The Ising ferromagnet in a field on the body-centred cubic lattice with second neighbours, from its Lee–Yang zeros

The infinite body-centred cubic lattice with second neighbours has a site at each integer (r₁,r₂,r₃). Bonds join sites that differ by (1,0,0), (0,1,0), (0,0,1), (1,1,0), (1,0,1), (0,1,1) or (1,1,1). Relative to all spins up, each bond of unlike spins has weight u = e^(−2βJ) = 9/10, and each down spin z = e^(−2βh) = 1/2. Bound p = lim (ln Z)/N per site.

Bounds are rounded outwards (lower ones down, upper ones up), and the table's gaps come from the printed numbers.

By Lee and Yang all zeros lie at z = e^(iθ), so p is the mean of g(x) = ½ ln(1/4 + (1/2)x) over x = 2 − 2cos θ in [0, 4], and g's derivatives alternate in sign. The cluster expansion p = Σ bₖzᵏ gives cₖ = ⟨cos kθ⟩ = −k bₖ, and then ⟨x⟩ = 2 − 2c₁, ⟨x²⟩ = 6 − 8c₁ + 2c₂, and so on.

A cell has one site of coordination 14, seven bonds, twelve triangles and 63 four-rings. Expanding the density of down spins on Weitz's tree of self-avoiding walks gives:
b₁ = u¹⁴, so c₁ ≈ −0.2288
b₂ = 7u²⁶ − (15/2)u²⁸, so c₂ ≈ −0.1195
b₃ = 12u³⁶ + 55u³⁸ − 160u⁴⁰ + (280/3)u⁴², so c₃ ≈ −0.07942
b₄ = 6u⁴⁴ + 42u⁴⁶ + 195u⁴⁸ + 155u⁵⁰ − (5025/2)u⁵² + 3555u⁵⁴ − (5763/4)u⁵⁶, so c₄ ≈ −0.05530
b₅ = 12u⁵² + 54u⁵⁴ + 260u⁵⁶ + 726u⁵⁸ + 1284u⁶⁰ − 5590u⁶² − 27708u⁶⁴ + 86454u⁶⁶ − 80588u⁶⁸ + (125481/5)u⁷⁰, so c₅ ≈ −0.03736

For k = 0, 1, …, the moments mₖ = ⟨xᵏ⟩ begin 1, then about 2.45754, 7.59108, 25.5875, 90.0885, 325.512. The means of (4 − x)xᵏ begin about 1.54246, 2.23906, 4.77681, 12.2616, 34.8418. These means, and the rules and series below, use the unrounded cₖ.

A Gauss, Radau or Lobatto rule replaces the spectrum by a few weighted nodes with the same moments up to order K, fixing none, one or both ends of x's range as nodes. The others are the roots of a polynomial that is orthogonal under the weight which vanishes at those ends. The rule integrates a Hermite interpolant of g, whose remainder has one sign, so rules with a node at 0 give lower bounds and the others upper bounds.
K = 1: Lobatto gives 0.3856 g(0) + 0.6144 g(4) ≈ −0.2673 + 0.2491, so p ≥ −0.019.
   Gauss gives g(2.458), so p ≤ 0.196.
K = 2: Radau gives 0.2044 g(0) + 0.7956 g(3.089) ≈ −0.1417 + 0.2326, so p ≥ 0.090.
   Radau gives 0.6053 g(1.452) + 0.3947 g(4) ≈ −0.007 + 0.160, so p ≤ 0.153.
K = 3: Lobatto gives 0.1232 g(0) + 0.5623 g(2.133) + 0.3145 g(4) ≈ −0.0854 + 0.0773 + 0.1275, so p ≥ 0.119.
   Gauss, from the roots of x² − 4.46775x + 3.38857, gives 0.4116 g(0.9683) + 0.5884 g(3.499) ≈ −0.0636 + 0.2039, so p ≤ 0.141.

Gaps are relative to the last row's midpoint, p ≈ 0.133.
K | p ≥ | p ≤ | gap/p
4 | 0.1285 | 0.1362 | 5.8%
5 | 0.1317 | 0.1348 | 2.3%
These rules and 5 exact moments took 1 s. Up to K = 1 the lower rules don't beat the trivial p ≥ 0. The cluster expansion begins with about 0.1144 + 0.01494 + 0.003309 + 0.0008640 ≈ 0.1335. Over a range of z, until the bounds grow wide, K = 5 gives:
z | p ≥ | p ≤
1/10 | 0.023502 | 0.023503
1/4 | 0.061367 | 0.061426
1/2 | 0.1317 | 0.1348
3/4 | 0.202 | 0.229

The magnetization is M = ⟨(3/4)/(1/4 + (1/2)x)⟩. That function's derivatives have the opposite signs, so the K = 5 rules swap sides and give 0.672 ≤ M ≤ 0.705. Using only |cₖ| ≤ 1 beyond order 5 would leave a gap of 0.0092 in p, 3.0 times the one in the row K = 5.